A three-state model of the occupation of π₅ in oxamide, bounded by hand

Oxamide, C₂H₄N₂O₂, is the planar all-trans zigzag NH₂–C(O)–C(O)–NH₂, numbered 1 to 4 in that order, with O5 on C2 and O6 on C3. Its chain bonds lie in the yz plane at ±30° to +y, with the even atoms towards +z, and all its angles are 120°. Its bonds, and their symmetric copies, are N1–C2 = 1.35, C2–C3 = 1.52, C2–O5 = 1.23 and N–H = 1.01 Å. Take the Coulomb Hamiltonian Ĥ of 8 π electrons (38 more are frozen) in 6 orbitals: π₁² π₂² π₃² π₄² of Hartree–Fock (RHF) in cc-pVDZ, and the 2 virtual π combinations closest to the STO-3G space. A is the occupation of π₅, the number of electrons in that orbital.

Keep only the RHF determinant Φ and the normalized parts π₁ π₂ → π₅ π₆ of ĤΦ and π₃² → π₅² of ĤΦ. In that order, rounding defines a finite model. With rows separated by semicolons, the energy above Φ's, in 0.01 Eh, is
H = [0, 10, 6; 10, 141, 0; 6, 0, 79],
and A = 0.1B, with
B = [0, 0, 0; 0, 10, 0; 0, 0, 20].
Enclose ⟨B⟩ in the lowest eigenvector ψ of H, whose eigenvalue is E₀. Bounds are rounded outwards.

The bounds on s² and 2sΔ, and the second proof's energy U, are rounded up before they are used. Widths and the percentage come from the printed numbers.

Without its first row and column, H has Gershgorin discs that start at 141 and 79. By interlacing, its second eigenvalue is at least β = 79. The discs of B give 0 ≤ B ≤ 20. A trial vector with mean energy U and variance σ² is within an angle of ψ whose sine s obeys s² ≤ σ²/(σ² + (β − U)²). If B has mean b and variance Δ² in it, splitting ψ along and across it gives b − 2sΔ − s²(b − 0) ≤ ⟨B⟩ ≤ b + 2sΔ + s²(20 − b).

Φ itself has U = b = 0, σ² = 10² + 6² = 136 and Δ² = 0. So s² ≤ 136/(136 + 79²) ≈ 0.0214, 2sΔ ≤ 0, and ⟨B⟩ lies in [0.00, 0.43].

First-order perturbation theory gives (1, −10/141, −6/79), and 20 times that rounds to v = (20, −1, −2). Then v·v = 405, Hv = (−22, 59, −38) and Bv = (0, −10, −40), so U = −423/405 ≈ −1.0444, σ² = 5409/405 − U² ≈ 12.265, b = 90/405 ≈ 0.222 and Δ² = 1700/405 − b² ≈ 4.148. So s² ≤ 12.265/(12.265 + 80.044²) ≈ 0.00192, 2sΔ ≤ 0.179, and ⟨B⟩ lies in [0.04, 0.44].

Correcting each entry but the first by its residual over H_ii − U gives (20, −1 − 58/142, −2 + 40.1/80), and 5 times that rounds to v = (100, −7, −7). Then v·v = 10098, Hv = (−112, 13, 47) and Bv = (0, −70, −140), so U = −11620/10098 ≈ −1.150723, σ² = 14922/10098 − U² ≈ 0.15356, b = 1470/10098 ≈ 0.146 and Δ² = 24500/10098 − b² ≈ 2.405. So s² ≤ 0.15356/(0.15356 + 80.151²) ≈ 2.40×10⁻⁵, 2sΔ ≤ 0.0152, and ⟨B⟩ lies in [0.130, 0.162].

Correcting each entry but the first by its residual over H_ii − U gives (100, −7 − 4.9/142.2, −7 − 38.9/80.2), and 5 times that rounds to v = (500, −35, −37). Then v·v = 252594, Hv = (−572, 65, 77) and Bv = (0, −350, −740), so U = −291124/252594 ≈ −1.15253727, σ² = 337338/252594 − U² ≈ 0.0071527, b = 39630/252594 ≈ 0.157 and Δ² = 670100/252594 − b² ≈ 2.628. So s² ≤ 0.0071527/(0.0071527 + 80.153²) ≈ 1.12×10⁻⁶, 2sΔ ≤ 0.00344, and ⟨B⟩ lies in [0.1534, 0.1604].

A second proof needs no gap. If H + λB − L is positive, its mean in ψ gives λ⟨B⟩ ≥ L − E₀ ≥ L − U, with U = −1.15253 from the last v. Each L is just under the lowest eigenvalue of H + λB, found numerically, at the best of 12 round λ of each sign. For λ = 0.05 and L = −1.1447 that matrix is [1.1447, 10, 6; 10, 142.6447, 0; 6, 0, 81.1447]. Eliminating from the last row up, exactly but shown rounded, leaves [0.701048, 10; 10, 142.6447], and finally 0.701048 − 10²/142.6447 ≈ 6×10⁻⁶. All pivots are positive, so ⟨B⟩ ≥ (−1.1447 + 1.15253)/0.05 = 0.1566.

For λ = −0.05 and L = −1.16069 that matrix is [1.16069, 10, 6; 10, 141.66069, 0; 6, 0, 79.16069]. Eliminating from the last row up, exactly but shown rounded, leaves [0.705919, 10; 10, 141.66069], and finally 0.705919 − 10²/141.66069 ≈ 7×10⁻⁶. All pivots are positive, so ⟨B⟩ ≤ (−1.16069 + 1.15253)/(−0.05) = 0.1632.

The two intervals are about equally wide. Together they put ⟨B⟩ in [0.1566, 0.1604], and this model's ⟨A⟩ in [0.01566, 0.01604]. Diagonalization (uncertified) gives E₀ = −1.15261, a second eigenvalue of 79.4 against β = 79, and ⟨B⟩ = 0.160, of whose size the width is 2.4%. With all ¹Ag states of these orbitals, ⟨A⟩ would be 0.06; the bounds cover neither the truncation nor the rounding.